Bounds on the spin states of a dimer of corner-sharing t₂g ions with 10 electrons

The cluster has six orbitals and 10 electrons, with model parameters in eV:
- ions A and B: orbitals xz, yz and xy at ε = 0; U = 5, J = 0.8
Each atom has Σ εᵢnᵢ + U Σ nᵢ↑nᵢ↓, plus Kanamori's (U − 5J/2)nᵢnⱼ − 2J Sᵢ·Sⱼ + J(c†ᵢ↑c†ᵢ↓cⱼ↓cⱼ↑ + h.c.) for each pair of its orbitals. The hopping −t Σσ (c†ᵢσ cⱼσ + h.c.) has t = 0.4 for A(xz)–B(xz) and A(yz)–B(yz).

E(S) is this finite model's lowest energy with total spin S, measured from 68 eV, the rounded minimum without hopping. Which spin is lowest, and how much of the Hilbert space does a proof need?

Bounds are rounded outwards (lower ones down, upper ones up, after a tiny safety margin that can shift even round values). Unless stated otherwise, differences and percentages come from the printed numbers, and those marked ≤ are rounded up.

Write n(s) for an atom with n electrons and spin s. The atomic multiplets used below are
- A and B: 4(1) at 19.6; 4(0) at 21.2 and 23.6; 5(1/2) at 34; 6(0) at 51

Sort the states of spin S into classes by the multiplet on each atom, merging classes that differ by a symmetry of the bond pattern. If a state's parts have lengths xₖ, then ⟨H⟩ ≥ Σ fₖxₖ² − 2Σ τₖₗxₖxₗ, where fₖ is class k's atomic energy and τₖₗ, for l < k, is the norm of the hopping between two classes. So this comparison matrix's lowest eigenvalue bounds E(S) from below. H also conserves the parity of the electron count in each of {A(xz), B(xz)}, {A(yz), B(yz)}, A(xy) and B(xy), so each parity sector can have its own matrix, and E(S) is at least the least of their bounds. Numerically a lowest state lies in (even, even, even, even) for S = 0 and (odd, odd, even, even) for S = 1. There the matrix has three classes for S = 0 and two classes for S = 1.

class | A B | f | τ to earlier rows, S = 0 | τ to earlier rows, S = 1 | x² at the bound, S = 1 | true weight
1 | 5(1/2) 5(1/2) | 0 | – | – | 0.926 | 0.926
2 | 6(0) 4(1) | 2.6 | no such state | 0.800 to 1 | 0.074 | 0.074
3 | 6(0) 4(0) | 4.2 | 0.800 to 1 | no such state | – | –
4 | 6(0) 4(0) | 6.6 | 0.653 to 1 | no such state | – | –

With their entries unrounded, the matrices' lowest eigenvalues are at least −0.2079 and −0.2265. Next, keep all states below a cut in f. Alone they give an upper bound. Keeping their coupling to the rest, whose own block is replaced by floors from its comparison matrix, gives a lower bound. For S = 1 the cuts keep 9, 15 and 15 of 15 states. The last row is a verified diagonalization, and the others took 0.05 s in all.

method | E(0) | E(1)
classes by charge alone | ≥ −0.148 | ≥ −0.227
classes by multiplet | ≥ −0.208 | ≥ −0.227
classes by multiplet and parity | ≥ −0.208 | ≥ −0.227
cut at 1 eV | [−0.148, 0.001] | [−0.227, 0.001]
cut at 3 eV | [−0.148, 0.001] | [−0.227, −0.226]
cut at 6 eV | [−0.148, −0.147] | [−0.227, −0.226]
all states | [−0.1473, −0.1472] | [−0.2265, −0.2264]

For S = 1 the multiplet bound in the sector shown is tight to 10⁻⁶ eV before rounding. Finer classes needn't help: for S = 0, splitting the charge classes by multiplet lowers the bound. The ground state is a triplet, and the singlet is 79.1 to 79.3 meV higher. Given its upper bound, the rows down to classes by charge alone already exclude the other spin shown.

With every hopping scaled, the bound by multiplet and parity and a numerical eigenvector give these brackets.

factor | E(0) | E(1) | width/|E(1)|
0.25 | [−0.0136, −0.0095] | [−0.01530, −0.01529] | ≤0.07%
0.5 | [−0.054, −0.037] | [−0.06015, −0.06014] | ≤0.02%
1.5 | [−0.447, −0.318] | [−0.46919, −0.46918] | ≤0.01%
2 | [−0.750, −0.540] | [−0.76156, −0.76155] | ≤0.01%